Building Bazley's bound for ¹Σ⁺, ³Σ⁺ and ³Π in HeH₄⁴⁺ (line, R = 2 bohr)

Two electrons move in the continuum around fixed nuclei: H(1), He, H(2), H(3) and H(4) lie on a line in that order, with spacing R, where R = 2. In atomic units Ĥ = h₁ + h₂ + 1/r₁₂, with h = −∇²/2 − 1/r_H(1) − 2/r_He − 1/r_H(2) − 1/r_H(3) − 1/r_H(4). Energies omit the nuclear repulsion, 2·1/2 + 2·2/2 + 2·1/4 + 2/4 + 1/6 + 2/6 + 1/8 = 4.625. The point group is C∞v, of whose rotations about the z axis only multiples of 45° are used to sort the states. In each of the sectors ¹Σ⁺ (totally symmetric), ³Σ⁺ and ³Π (transforming like x), the levels are E₀ ≤ E₁ ≤ …, with each multiplet counted once. Which configurations carry the lower bound on E₀?

Bounds are rounded outwards (lower ones down, upper ones up). Gaps and percentages come from the printed numbers.

The states of h below −0.84 are counted by the eigenvalues above 1 of its Birman–Schwinger kernel. Expanding that in 1925 Sturmians, with a bound on the rest, shows that eigenvalue number 25 is at most 0.986, so there are only 24: 10×σ + 5×π + 2×δ. Gaussian orbitals |i⟩ approximate those, and 4×σ + 2×π more, marked °, allow for correlation. Bounds on their residuals prove h ≥ Σ eᵢ|i⟩⟨i| − 0.84(1 − P), where P projects on all 32. These are the main ones used below, with their radius about the centre of charge, their mean inverse distance from each kind of centre (which shows where they sit) and their e:

orbital | √⟨r²⟩ | ⟨1/r_H(1)⟩ | ⟨1/r_He⟩ | ⟨1/r_H(2)⟩ | ⟨1/r_H(3)⟩ | ⟨1/r_H(4)⟩ | e
1σ | 1.85 | 0.50 | 1.98 | 0.52 | 0.25 | 0.17 | −3.428
2σ | 1.73 | 0.28 | 0.50 | 1.06 | 0.64 | 0.29 | −2.384
3σ | 3.06 | 0.49 | 0.41 | 0.46 | 0.73 | 0.43 | −2.019
4σ | 3.42 | 0.80 | 0.57 | 0.43 | 0.39 | 0.32 | −1.872
1π | 2.4 | 0.36 | 0.60 | 0.47 | 0.28 | 0.18 | −1.705
5σ | 3.8 | 0.20 | 0.34 | 0.39 | 0.56 | 0.81 | −1.501
2π | 3.0 | 0.28 | 0.37 | 0.42 | 0.41 | 0.27 | −1.382
6σ | 3.2 | 0.35 | 0.41 | 0.49 | 0.29 | 0.26 | −1.362
3π | 3.9 | 0.30 | 0.32 | 0.33 | 0.33 | 0.29 | −1.129
8σ | 4.5 | 0.47 | 0.44 | 0.36 | 0.26 | 0.23 | −1.037
4π | 4.3 | 0.24 | 0.33 | 0.28 | 0.24 | 0.20 | −0.992
9σ | 4.9 | 0.35 | 0.33 | 0.32 | 0.26 | 0.21 | −0.934
10σ | 4.7 | 0.20 | 0.29 | 0.27 | 0.28 | 0.35 | −0.862
7π° | 3.3 | 0.34 | 0.80 | 0.44 | 0.25 | 0.17 | −0.504
13σ° | 4.0 | 0.39 | 0.98 | 0.38 | 0.34 | 0.71 | −0.325
14σ° | 3.1 | 0.37 | 1.32 | 0.66 | 0.33 | 0.43 | −0.236

Without repulsion a configuration has its bare energy, the sum of its e. A state with an electron outside P is only known to lie above −3.428 − 0.84 = −4.268, a ceiling on every bound from these orbitals. Bazley's projection restores part of the repulsion: by Cauchy–Schwarz, 1/r₁₂ is at least the operator that is (Q r₁₂ Q)⁻¹ on a set Q of configurations and 0 elsewhere, so that replacement lowers every level. A bound is set either by an eigenvalue of the matrix inside Q or by something left outside. Q starts from the lowest configuration. Each later step adds the lowest one outside if that holds the bound down, and otherwise the one that gains most at that step. The first few give a certificate: with their bare energies D on a diagonal and a rounded matrix M ≥ Q r₁₂ Q, completing squares in D + M⁻¹ − x leaves as many negative ones as there are eigenvalues below x. That is done with the exact M⁻¹ and shown rounded, without terms under 0.0005, and rounding M and x can leave it a little below the table's row for the same configurations. The conclusions use each table's last row, and not these short certificates.

¹Σ⁺ has 14·15/2 (σ⊗σ) + 7·8/2 (π⊗π) + 2·3/2 (δ⊗δ) = 136 configurations. From above, 256 correlated Gaussians give −5.7890, which leaves 1.0670 to recover from bare (1σ)².

added to Q | its bare energy | bound set by | E₀ ≥ | recovered
(1σ)² | −3.428 − 3.428 = −6.856 | Q's matrix | −5.959 | 84.1%
1σ 4σ | −3.428 − 1.872 = −5.300 | Q's matrix | −5.944 | 85.5%
1σ 5σ | −3.428 − 1.501 = −4.929 | Q's matrix | −5.938 | 86.0%
1σ 14σ° | −3.428 − 0.236 = −3.664 | Q's matrix | −5.932 | 86.6%
1σ 13σ° | −3.428 − 0.325 = −3.753 | Q's matrix | −5.926 | 87.2%
1σ 9σ | −3.428 − 0.934 = −4.362 | Q's matrix | −5.921 | 87.6%
1σ 10σ | −3.428 − 0.862 = −4.290 | Q's matrix | −5.915 | 88.2%
all 136 |  | Q's matrix | −5.859 | 93.4%

For the first three, with x = −5.939:

rows of M | rows of M⁻¹, to four decimals | diagonal of D + M⁻¹ − x
1.115  −0.289  −0.137 | 0.9299  0.1057  0.0455 | 0.0129
−0.289  2.896  −0.821 | 0.1057  0.3753  0.0686 | 1.0143
−0.137  −0.821  4.702 | 0.0455  0.0686  0.2260 | 1.2360

The quadratic form is about 1.236(v₃ + 0.037v₁ + 0.056v₂)² + 1.010(v₂ + 0.102v₁)² + 0.0006v₁². Outside Q nothing is below 1σ 2σ at −5.812, so E₀ ≥ −5.939, against the table's −5.938.

³Σ⁺ has 14·13/2 (σ⊗σ) + 7·6/2 (π⊗π) + 2·1/2 (δ⊗δ) = 113 configurations. From above, 256 correlated Gaussians give −5.4236, which leaves 0.3884 to recover from bare 1σ 2σ.

added to Q | its bare energy | bound set by | E₀ ≥ | recovered
1σ 2σ | −3.428 − 2.384 = −5.812 | 1σ 3σ | −5.447 | 94.0%
1σ 3σ | −3.428 − 2.019 = −5.447 | Q's matrix | −5.446 | 94.2%
2σ 3σ | −2.384 − 2.019 = −4.403 | Q's matrix | −5.442 | 95.3%
1σ 4σ | −3.428 − 1.872 = −5.300 | Q's matrix | −5.440 | 95.8%
2σ 8σ | −2.384 − 1.037 = −3.421 | Q's matrix | −5.440 | 95.8%
2σ 4σ | −2.384 − 1.872 = −4.256 | Q's matrix | −5.439 | 96.0%
1σ 6σ | −3.428 − 1.362 = −4.790 | Q's matrix | −5.438 | 96.3%
all 113 |  | Q's matrix | −5.432 | 97.8%

For the first three, with x = −5.443:

rows of M | rows of M⁻¹, to four decimals | diagonal of D + M⁻¹ − x
2.73  −0.74  −0.36 | 0.3932  0.0819  0.0358 | 0.0242
−0.74  3.48  0.17 | 0.0819  0.3051  −0.0063 | 0.3011
−0.36  0.17  3.57 | 0.0358  −0.0063  0.2840 | 1.3240

The quadratic form is about 1.324(v₃ + 0.027v₁ − 0.005v₂)² + 0.301(v₂ + 0.273v₁)² + 0.0009v₁². Outside Q nothing is below 1σ 4σ at −5.300, so E₀ ≥ −5.443, against the table's −5.442.

³Π has 14·7 (σ⊗π) + 7·2 (π⊗δ) = 112 configurations. From above, 256 correlated Gaussians give −4.6664, which leaves 0.4666 to recover from bare 1σ 1π.

added to Q | its bare energy | bound set by | E₀ ≥ | recovered
1σ 1π | −3.428 − 1.705 = −5.133 | 1σ 2π | −4.810 | 69.2%
1σ 2π | −3.428 − 1.382 = −4.810 | Q's matrix | −4.700 | 92.8%
1σ 4π | −3.428 − 0.992 = −4.420 | Q's matrix | −4.696 | 93.7%
1σ 7π° | −3.428 − 0.504 = −3.932 | Q's matrix | −4.692 | 94.5%
1σ 3π | −3.428 − 1.129 = −4.557 | Q's matrix | −4.690 | 94.9%
4σ 1π | −1.872 − 1.705 = −3.577 | Q's matrix | −4.688 | 95.4%
1π 6σ | −1.705 − 1.362 = −3.067 | Q's matrix | −4.687 | 95.6%
all 112 |  | Q's matrix | −4.676 | 97.9%

For the first three, with x = −4.697:

rows of M | rows of M⁻¹, to four decimals | diagonal of D + M⁻¹ − x
2.28  −0.43  −0.46 | 0.4617  0.0624  0.0560 | 0.0257
−0.43  3.48  −0.33 | 0.0624  0.2980  0.0305 | 0.1850
−0.46  −0.33  4.16 | 0.0560  0.0305  0.2490 | 0.5260

The quadratic form is about 0.526(v₃ + 0.106v₁ + 0.058v₂)² + 0.183(v₂ + 0.323v₁)² + 0.0006v₁². Outside Q nothing is below 1σ 3π at −4.557, so E₀ ≥ −4.697, against the table's −4.696.

Taking out of the full Q every configuration with an orbital of one symmetry lowers the bounds by:

orbitals | ¹Σ⁺ | ³Σ⁺ | ³Π
σ | 0.997 (to bare (1σ)²) | 0.380 (to bare 1σ 2σ) | 0.457 (to bare 1σ 1π)
π | 0.020 | 0.001 | 0.457 (to bare 1σ 1π)
δ | under 0.001 | under 0.001 | 0.002

The full bounds took 24 s. In the vector that attains each (uncertified), the slack comes from the projected repulsion and from replacing h by e. Those two parts reach from the unrounded bound up to that vector's own true energy, and so need not add up to the gap to the Gaussians' upper bound. That gap is also given relative to the ionization energy (the ion's ground energy, from a separate trial function, less this level's upper bound: −3.426 + 5.789 = 2.363 for ¹Σ⁺, −3.426 + 5.423 = 1.997 for ³Σ⁺, −3.426 + 4.666 = 1.240 for ³Π).

sector | leading weights | true − projected repulsion | ⟨h₁ + h₂⟩ − bare | gap
¹Σ⁺ | (1σ)² 0.928, 1σ 2σ 0.038, 1σ 4σ 0.020 | 0.9721 − 0.8926 = 0.0795 | 0.0071 | 0.0700 (3.0%)
³Σ⁺ | 1σ 2σ 0.902, 1σ 3σ 0.083, 1σ 4σ 0.011 | 0.3444 − 0.3407 = 0.0037 | 0.0047 | 0.0084 (0.42%)
³Π | 1σ 1π 0.855, 1σ 2π 0.115, 1σ 3π 0.013 | 0.4045 − 0.3979 = 0.0066 | 0.0049 | 0.0096 (0.77%)